Two-photon Rabi model with a Stark term and a Kerr term: which of two sectors lies lower

A doublet (σz = ±1, σ₊ = σ₋† = |↑⟩⟨↓|) couples to an untruncated oscillator a. In units of a's quantum,
H = a†a + 0.5σz + 0.1σz a†a + 0.02a†²a² + 0.6(a² + a†²)(σ₊ + σ₋).
E₁ is the lowest energy among the states that H connects to |0,↑⟩ (no quanta), and E₂ the same for |1,↓⟩. Enclose E₂ − E₁.

Bounds are rounded outwards (lower ones down, upper ones up), and pivots are rounded down. Gaps come from the printed numbers.

First sector. a²σ₋ annihilates |0,↑⟩, and a†²σ₋ and a†²σ₊ alternately generate |0,↑⟩, |2,↓⟩, |4,↑⟩, |6,↓⟩, |8,↑⟩, …. In this chain d(n) = ⟨n|H|n⟩ and β(n) = ⟨n−1|H|n⟩², counting sites from 0.
|4j,↑⟩: d(2j) = 4j + 0.5 + 0.1(4j) + 0.02(4j)(4j−1) = 0.32j² + 4.32j + 0.5, β(2j) = 0.36(4j)(4j−1).
|4j+2,↓⟩: d(2j+1) = (4j+2) − 0.5 − 0.1(4j+2) + 0.02(4j+2)(4j+1) = 0.32j² + 3.84j + 1.34, β(2j+1) = 0.36(4j+2)(4j+1).
Thus d = 0.5, 1.34, 5.14, 5.5, 10.42, 10.3, 16.34, 15.74, … and β = 0, 0.72, 4.32, 10.8, 20.16, 32.4, 47.52, 65.52, ….

Second sector. a²σ₊ annihilates |1,↓⟩, and a†²σ₊ and a†²σ₋ alternately generate |1,↓⟩, |3,↑⟩, |5,↓⟩, |7,↑⟩, |9,↓⟩, ….
|4j+1,↓⟩: d(2j) = (4j+1) − 0.5 − 0.1(4j+1) + 0.02(4j+1)(4j) = 0.32j² + 3.68j + 0.4, β(2j) = 0.36(4j+1)(4j).
|4j+3,↑⟩: d(2j+1) = (4j+3) + 0.5 + 0.1(4j+3) + 0.02(4j+3)(4j+2) = 0.32j² + 4.8j + 3.92, β(2j+1) = 0.36(4j+3)(4j+2).
Thus d = 0.4, 3.92, 4.4, 9.04, 9.04, 14.8, 14.32, 21.2, … and β = 0, 2.16, 7.2, 15.12, 25.92, 39.6, 56.16, 75.6, ….

In the first sector, ψ = (64, −100, 78, −78, 53, −43, 26, −18, 10, −6, 3, −2, 1) has Σψ² = 32072 and Σdψ² = 2048 + 13400 + 31271.76 + 33462 + 29269.78 + 19044.7 + 11045.84 + 5099.76 + 2290 + 785.52 + 270.9 + 114.16 + 37.94 = 148140.36, and the links subtract 2(Σ|ψ(n−1)ψ(n)|√β(n)) ≥ 174569, so ⟨H⟩ ≤ (148140.36 − 174569)/32072 ≤ −0.824. For any weight q > 0, a link can lower the energy by at most qψ(n)² + (β/q)ψ(n−1)², by a completed square. So H ≥ diag R, with R(n) = d(n) − q(n) − β(n+1)/q(n+1) and q(0) = 0. In the second sector, q(2j) = 0.64(4j+1) and q(2j+1) = 0.8(4j+3) give, for n ≥ 1,
R(2j) = 0.32j² + 3.68j + 0.4 − 0.64(4j+1) − 0.45(4j+2) = 0.32j² − 0.68j − 1.14,
R(2j+1) = 0.32j² + 4.8j + 3.92 − 0.8(4j+3) − 0.5625(4j+4) = 0.32j² − 0.65j − 0.73.
Beyond site 12, R(n) ≥ R(13) = 6.89 ≥ x = −0.808, so there the pivots of H − x, eliminated inwards by p(n) = d(n) − x − β(n+1)/p(n+1), are at least q(n). From q(13) = 21.6, rounding down:
p(12): 34.808 − 252.72/21.6 → 23.108
p(11): 36.728 − 216/23.108 → 27.38
p(10): 27.608 − 182.16/27.38 → 20.954
p(9): 29.048 − 151.2/20.954 → 21.832
p(8): 21.048 − 123.12/21.832 → 15.408
p(7): 22.008 − 97.92/15.408 → 15.652
p(6): 15.128 − 75.6/15.652 → 10.297
p(5): 15.608 − 56.16/10.297 → 10.153
p(4): 9.848 − 39.6/10.153 → 5.947
p(3): 9.848 − 25.92/5.947 → 5.489
p(2): 5.208 − 15.12/5.489 → 2.453
p(1): 4.728 − 7.2/2.453 → 1.792
p(0): 1.208 − 2.16/1.792 → 0.002
All are positive, so E₂ ≥ −0.808 > −0.824 ≥ E₁.

Conversely, for E₂, ψ = (100, −82, 90, −64, 54, −34, 25, −14, 9, −4, 2, −1) has Σψ² = 33915 and Σdψ² = 4000 + 26358.08 + 35640 + 37027.84 + 26360.64 + 17108.8 + 8950 + 4155.2 + 1639.44 + 451.84 + 107.2 + 35.92 = 161834.96, and the links subtract 2(Σ|ψ(n−1)ψ(n)|√β(n)) ≥ 189170, so ⟨H⟩ ≤ (161834.96 − 189170)/33915 ≤ −0.805. For E₁, q(2j) = 0.9(4j) and q(2j+1) = 0.75(4j+2) give
R(2j) = 0.32j² + 4.32j + 0.5 − 0.9(4j) − 0.48(4j+1) = 0.32j² − 1.2j + 0.02,
R(2j+1) = 0.32j² + 3.84j + 1.34 − 0.75(4j+2) − 0.4(4j+3) = 0.32j² − 0.76j − 1.36.
Beyond site 12, R(n) ≥ R(13) = 5.6 ≥ x = −0.826, and from q(13) = 19.5:
p(12): 38.766 − 234/19.5 → 26.766
p(11): 29.366 − 198.72/26.766 → 21.941
p(10): 30.926 − 166.32/21.941 → 23.345
p(9): 22.646 − 136.8/23.345 → 16.786
p(8): 23.726 − 110.16/16.786 → 17.163
p(7): 16.566 − 86.4/17.163 → 11.531
p(6): 17.166 − 65.52/11.531 → 11.483
p(5): 11.126 − 47.52/11.483 → 6.987
p(4): 11.246 − 32.4/6.987 → 6.608
p(3): 6.326 − 20.16/6.608 → 3.275
p(2): 5.966 − 10.8/3.275 → 2.668
p(1): 2.166 − 4.32/2.668 → 0.546
p(0): 1.326 − 0.72/0.546 → 0.007
Hence 0.016 ≤ E₂ − E₁ ≤ −0.805 + 0.826 = 0.021.

With more digits, and the two gaps' sum relative to the splitting of about 0.0178:
last site kept | E₁ | E₂ | both gaps/splitting | decided | time
1 | [−1.80, −0.02] | [−1.50, −0.13] | 177 | no | 7 ms
4 | [−1.60, −0.62] | [−0.88, −0.64] | 69 | no | 7 ms
7 | [−0.837, −0.796] | [−0.829, −0.787] | 4.7 | no | 9 ms
11 | [−0.82480, −0.82407] | [−0.80705, −0.80648] | 0.073 | yes | 8 ms
16 | [−0.82448819, −0.82448768] | [−0.80671294, −0.80671266] | 4.4e-5 | yes | 10 ms
So 0.01777474 ≤ E₂ − E₁ ≤ 0.01777553 from the last row, against −0.1 without the coupling. Comparing only the upper bounds gives the wrong order when the chains are cut after site 1 or 4. The last row's upper states have ⟨a†a⟩ ≈ 4.28 and ⟨σz⟩ ≈ −0.142, against ⟨a†a⟩ ≈ 4.45 and ⟨σz⟩ ≈ −0.283 (uncertified).

With the couplings scaled by λ:
λ | E₂ − E₁
0.25 | [−0.0853, −0.0852]
0.5 | [−0.0465, −0.0464]
0.75 | [0.00178, 0.00179]
1 | [0.0177, 0.0178]
1.25 | [0.000135, 0.000136]
1.5 | [0.0000000204, 0.0000000220]
2 | [−0.0000000006, 0.0000000008]
Both levels are continuous in λ, so they cross between λ = 0.5 and 0.75.